14 + 2 unequal charges on the sphere S² with the Yukawa repulsion exp(−2r)/r

16 classical particles lie on the unit sphere in ℝ³: 14 of kind A with charge q = 1 and 2 of kind B with charge q = 2. A pair at chord distance r has the energy qq′ times exp(−2r)/r. Enclose the lowest total energy E₀.

Bounds are rounded outwards (lower ones down, upper ones up). Unless stated otherwise, gaps come from the printed bounds, and shares of the gap are rounded so that they add up.

Write exp(−2r)/r as f(t), with t = x·y = 1 − r²/2. The zonal polynomials of S² are P₁ = t, P₂ = (3t² − 1)/2, P₃ = (5t³ − 3t)/2, P₄ = (35t⁴ − 30t² + 3)/8, … By the addition theorem, Σ_ij z_i z_j P_k(t_ij) ≥ 0 for any weights z.

First take z = q. Then any h = Σ c_k P_k ≤ f with c₁, c₂, … ≥ 0 gives E₀ ≥ [324c₀ − 22h(1)]/2, as Σq = 18 and Σq² = 22. That is the Delsarte–Yudin problem for M = 162/11 ≈ 14.727 equal particles. If their low multipoles vanished, a particle's partners would have Σ t^j = M⟨t^j⟩ − 1, with the uniform average ⟨t^j⟩, that is −1, 3.9091, −1, 1.9455, −1, 1.1039, … The best h of degree m touches f at the nodes t of their Gauss or Radau rule, with weights w, and proves 11 Σ w f. The table uses the unrounded t and w.
m | t (w) | f(t) | lower bound
1 | −0.073 (13.73) | 0.03647 | 5.50
2 | −1 (3.37), 8/35 (10.36) | 0.009158, 0.06713 | 7.98
3 | −0.622 (6.6), 0.436 (7.13) | 0.01513, 0.1125 | 9.91
4 | −1 (1.39), −0.389 (6.59), 0.514 (5.75) | 0.009158, 0.02140, 0.1412 | 10.620
5 | −0.840 (2.97), −0.229 (5.65), 0.545 (5.11) | 0.01124, 0.02774, 0.1556 | 10.838

A single h touches f at the same t for all pairs, whatever their charges. Instead give pairs of the kinds a and b their own h_ab = c_ab + Σ G_k[a, b] P_k ≤ f. If the matrices G_k are positive semidefinite, each multipole term T_k = ½ Σ_ij q_i q_j G_k[a_i, a_j] P_k(t_ij) is nonnegative, and E is a constant plus Σ_pairs qq′(f − h_ab) + Σ T_k. A certificate of degree 4, checked in interval arithmetic, is
h_AA = 0.10735 + 0.2056 P₁ + 0.1721 P₂ + 0.1014 P₃ + 0.0367 P₄
h_AB = 0.09875 + 0.1761 P₁ + 0.1349 P₂ + 0.0682 P₃ + 0.0198 P₄
h_BB = 0.0894 + 0.1509 P₁ + 0.1058 P₂ + 0.0459 P₃ + 0.0107 P₄
The G_k pass an exact positivity test, with determinants 1.4×10⁻⁵, 1.0×10⁻⁵, 3.0×10⁻⁶, 6.5×10⁻⁷. The constant is qq′c_ab for each pair, less ½q² Σ_k G_k[a, a] for each particle:
E₀ ≥ 91 × 0.10735 + 56 × 0.09875 + 4 × 0.0894 − 7 × 0.5158 − 4 × 0.3133 = 10.79265.

Semidefinite programs give the best certificates. The middle columns are the dual optimum's nearest shell with at least 0.05 partners, as t (partners), and are uncertified.
degree | A around A | A around B | B around B | lower bound | seconds
1 | −0.049 (13) | −0.105 (14) | −0.162 (1) | 5.52 | 0.06
2 | 0.262 (9.89) | 0.182 (10.22) | 0.096 (1) | 8.03 | 0.08
4 | 0.567 (5.25) | 0.436 (6.39) | 0.29 (0.39) | 10.804 | 0.1
5 | 0.612 (4.32) | 0.453 (6.55) | −0.941 (1) | 11.1068 | 0.2
6 | 0.608 (4.33) | 0.487 (5.9) | −0.493 (0.88) | 11.1380 | 0.2
10 | 0.609 (4.28) | 0.488 (5.89) | −0.48 (1) | 11.1448 | 0.3
18 | 0.611 (4.24) | 0.485 (5.93) | −0.469 (1) | 11.1468 | 0.6

The best of 800 numerical descents (point group C2v) has its nearest pairs in these ranges (up to four in a row).
pairs | t (partners) | energy of all such pairs
A around A | 0.69 to 0.56 (4.29), 0.01 to −0.05 (1.71), −0.12 to −0.19 (2.57), −0.27 to −0.37 (1) | 7.3565
A around B | 0.49 to 0.47 (6), −0.18 to −0.22 (3), −0.33 (2), −0.83 to −0.88 (3) | 3.7441
B around B | −0.4 (1) | 0.0842
So 11.1468 ≤ E₀ ≤ 11.1848. Relative to the upper bound, the gap is 3.1% with a single h of degree 5, and with matrices 51% at degree 1, 28% at 2, 3.4% at 4, 0.70% at 5, 0.42% at 6, 0.36% at 10 and 0.34% at 18.

From unrounded values, the last gap comes from f − h on AA pairs (49%), T₃ (14%), T₄ (12%), T₆ (9%) and other terms, each no larger (16% in all). In the degree-18 certificate, the top eigenvectors of G₁, G₂, …, times the charges, weight a B 1.65, 1.47, 1.24, 0.9, 0.45, −0.73 times as much as an A, against the charge ratio 2.